Handy–Bessis bounds for the potential x⁶ + x² on x > 0

A particle is held in x > 0 by a hard wall, where ψ = 0. It has H = ½p² + V, with V = x⁶ + x² and ħ = m = 1. Bound the lowest level, E₀.

Bounds, including derived ones, are rounded outwards (lower ones down, upper ones up). Widths come from the printed numbers.

The lowest state has no node, so μₜ = ∫xᵗψ dx are the moments of a positive measure. For a test function h, (H − E)h = R with
  R = −0.5h″ + (x⁶ + x² − E)h.
At E = E₀, ∫Rψ dx = −σh(0), where σ = 0.5|ψ′| at x = 0. Taking h = xᵗ gives
  μₜ₊₆ + μₜ₊₂ − Eμₜ − 0.5t(t − 1)μₜ₋₂ + σδₜ₀ = 0
With μ₀ = 1, in terms of E, μ₁, μ₂, μ₃, μ₄, μ₅ and μ₆,
  σ = E − μ₂ − μ₆
  μ₇ = Eμ₁ − μ₃
  μ₈ = 1 + Eμ₂ − μ₄
  μ₉ = 3μ₁ + Eμ₃ − μ₅

Their Hankel matrix must be positive, also when weighted by x. For instance,
  μ₅μ₇ − μ₆² = Eμ₁μ₅ − μ₃μ₅ − μ₆² ≥ 0
  μ₆μ₈ − μ₇² = μ₆ − E²μ₁² + 2Eμ₁μ₃ + Eμ₂μ₆ − μ₃² − μ₄μ₆ ≥ 0
Where that fails, some h has R > 0 and is not negative at a wall, which the integral above forbids at E₀. At E = 2.6,
  h = x⁴ − 2x³ − x² + 2.9x + 0.02
  h″ = 12x² − 12x − 2
  R = x¹⁰ − 2x⁹ − x⁸ + 2.9x⁷ + 1.02x⁶ − 2x⁵ − 3.6x⁴ + 8.1x³ − 3.38x² − 1.54x + 0.948
R is positive for x > 0, with minimum 0.028 at x ≈ 0.639. As h > 0 too, the local energy E + R/h exceeds E, and E₀ > 2.6 (Barta).
At E = 3.24,
  h = x⁶ − 3x⁵ − 0.7x⁴ + 7.3x³ − 0.72x² − 5.52x + 0.002
  h″ = 30x⁴ − 60x³ − 8.4x² + 43.8x − 1.44
  R = x¹² − 3x¹¹ − 0.7x¹⁰ + 7.3x⁹ + 0.28x⁸ − 8.52x⁷ − 3.938x⁶ + 17.02x⁵ − 13.452x⁴ + 0.828x³ + 6.5348x² − 4.0152x + 0.71352
R is positive for x > 0, with minimum 0.0067 at x ≈ 0.420. Here h(0) = 0.002, and h changes sign at x ≈ 3.62×10⁻⁴ and 1.63. Kept only where h < 0, so that hR < 0, the test function is a trial state of energy below E, so E₀ < 3.24.
The table has the best bounds found as more moments are used, each with an exactly checked h. Diagonalization guides the search for E. The interval's width is relative to the first excitation energy, E₁ − E₀ ≈ 6.61.

moments up to | matrix size | E₀ | width | seconds
x⁶ | 4 | ≥ −0.1 | — | 0.02
x⁸ | 5 | ≥ −0.1 | — | 0.02
x¹⁰ | 6 | ≥ 2.79 | — | 0.03
x¹² | 7 | [2.85, 3.22] | 0.056 | 0.03
x¹⁴ | 8 | [3.140, 3.22] | 0.012 | 0.04
x¹⁶ | 9 | [3.145, 3.162] | 0.0026 | 0.05
x²⁰ | 11 | [3.15596, 3.15673] | 1.2×10⁻⁴ | 0.07
x²⁴ | 13 | [3.156289, 3.156328] | 5.9×10⁻⁶ | 0.1
x²⁸ | 15 | [3.15630027, 3.1563020] | 2.6×10⁻⁷ | 0.2

With moments up to x¹²: without the matrix weighted by x, only E₀ ≥ 0.8 is found. Any positive factor may multiply both the measure and the test function, which changes the recursion. With moments up to x¹², and factors scaled to the diagonalized state's size:

factor | E₀ | width
exp(−x) | [3.00, 3.39] | 0.059
exp(−2x) | [3.06, 3.8] | 0.11
exp(−6x) | [2.79, 4.1] | 0.20
exp(−0.6x²) | [3.10, 3.32] | 0.033
exp(−1.4x²) | [3.04, 3.205] | 0.025
exp(−3x²) | [3.05, 3.7] | 0.098

With the factor exp(−1.4x²),
  R = −0.5h″ + 2.8xh′ + (x⁶ − 2.92x² + 1.4 − E)h
  μₜ₊₆ − 2.92μₜ₊₂ + [1.4(2t + 1) − E]μₜ − 0.5t(t − 1)μₜ₋₂ + σδₜ₀ = 0
At E = 3,
  h = x⁶ − 4x⁵ + 3x⁴ + 2x³ − x² + 5.5x + 0.002
  h′ = 6x⁵ − 20x⁴ + 12x³ + 6x² − 2x + 5.5
  h″ = 30x⁴ − 80x³ + 36x² + 12x − 2
  R = x¹² − 4x¹¹ + 3x¹⁰ + 2x⁹ − 3.92x⁸ + 17.18x⁷ + 6.442x⁶ − 55.44x⁵ + 16.72x⁴ + 37.54x³ − 22.00584x² + 0.6x + 0.9968
R is positive for x > 0, with minimum 0.0071 at x ≈ 0.452. Also h > 0, so E₀ > 3.
At E = 3.22,
  h = x⁶ + 10x⁵ − 10x⁴ − 5.5x³ − 0.8x² − 29x + 0.02
  h′ = 6x⁵ + 50x⁴ − 40x³ − 16.5x² − 1.6x − 29
  h″ = 30x⁴ + 200x³ − 120x² − 33x − 1.6
  R = x¹² + 10x¹¹ − 10x¹⁰ − 5.5x⁹ − 3.72x⁸ − 58.2x⁷ + 44.2x⁶ + 137.86x⁵ − 106.464x⁴ − 51.51x³ + 56.9176x² − 11.92x + 0.7636
R is positive for x > 0, with minimum 0.036 at x ≈ 0.138. Here h(0) = 0.02, and h changes sign at x ≈ 6.90×10⁻⁴ and 1.68, so E₀ < 3.22.

moments up to | E₀ with this factor | width | seconds
x⁶ | ≥ −0.6 | — | 0.02
x⁸ | ≥ 1.3 | — | 0.09
x¹⁰ | [2.78, 3.46] | 0.10 | 0.03
x¹² | [3.04, 3.205] | 0.025 | 0.03
x¹⁴ | [3.151, 3.185] | 0.0051 | 0.04
x¹⁶ | [3.151, 3.1579] | 0.0010 | 0.05
x²⁰ | [3.15623, 3.15648] | 3.8×10⁻⁵ | 0.07
x²⁴ | [3.1562986, 3.156308] | 1.4×10⁻⁶ | 0.1
x²⁸ | [3.15630035, 3.15630067] | 4.8×10⁻⁸ | 0.2

Let E* be the lowest level for V = x⁶ + 0.5x². With test functions exp(−1.4x²) h,
  R = −0.5h″ + 2.8xh′ + (x⁶ − 3.42x² + 1.4 − E)h
  μₜ₊₆ − 3.42μₜ₊₂ + [1.4(2t + 1) − E]μₜ − 0.5t(t − 1)μₜ₋₂ + σδₜ₀ = 0
  σ = −1.4 + E + 3.42μ₂ − μ₆
  μ₇ = −4.2μ₁ + Eμ₁ + 3.42μ₃
  μ₈ = 1 − 7μ₂ + Eμ₂ + 3.42μ₄
At E = 2.4,
  h = x⁴ + 100x³ − 10x² + 200x + 2
  h′ = 4x³ + 300x² − 20x + 200
  h″ = 12x² + 600x − 20
  R = x¹⁰ + 100x⁹ − 10x⁸ + 200x⁷ − 1.42x⁶ − 342x⁵ + 44.4x⁴ + 56x³ − 58.84x² + 60x + 8
R is positive for x > 0, with minimum 6.0 at x ≈ 0.827. Also h > 0, so E* > 2.4.
At E = 3.4,
  h = x⁴ − 1.2x³ − 0.3x² − 1.4x + 0.01
  h′ = 4x³ − 3.6x² − 0.6x − 1.4
  h″ = 12x² − 7.2x − 0.6
  R = x¹⁰ − 1.2x⁹ − 0.3x⁸ − 1.4x⁷ − 3.41x⁶ + 4.104x⁵ + 10.226x⁴ − 2.892x³ − 7.1142x² + 2.48x + 0.28
R is positive for x > 0, with minimum 0.017 at x ≈ 0.593. Here h(0) = 0.01, and h changes sign at x ≈ 0.00713 and 1.80, so E* < 3.4.
Moments up to x²⁸ put E* in [2.87467357, 2.87467400], and E* − E₀ in [−0.28162710, −0.28162635].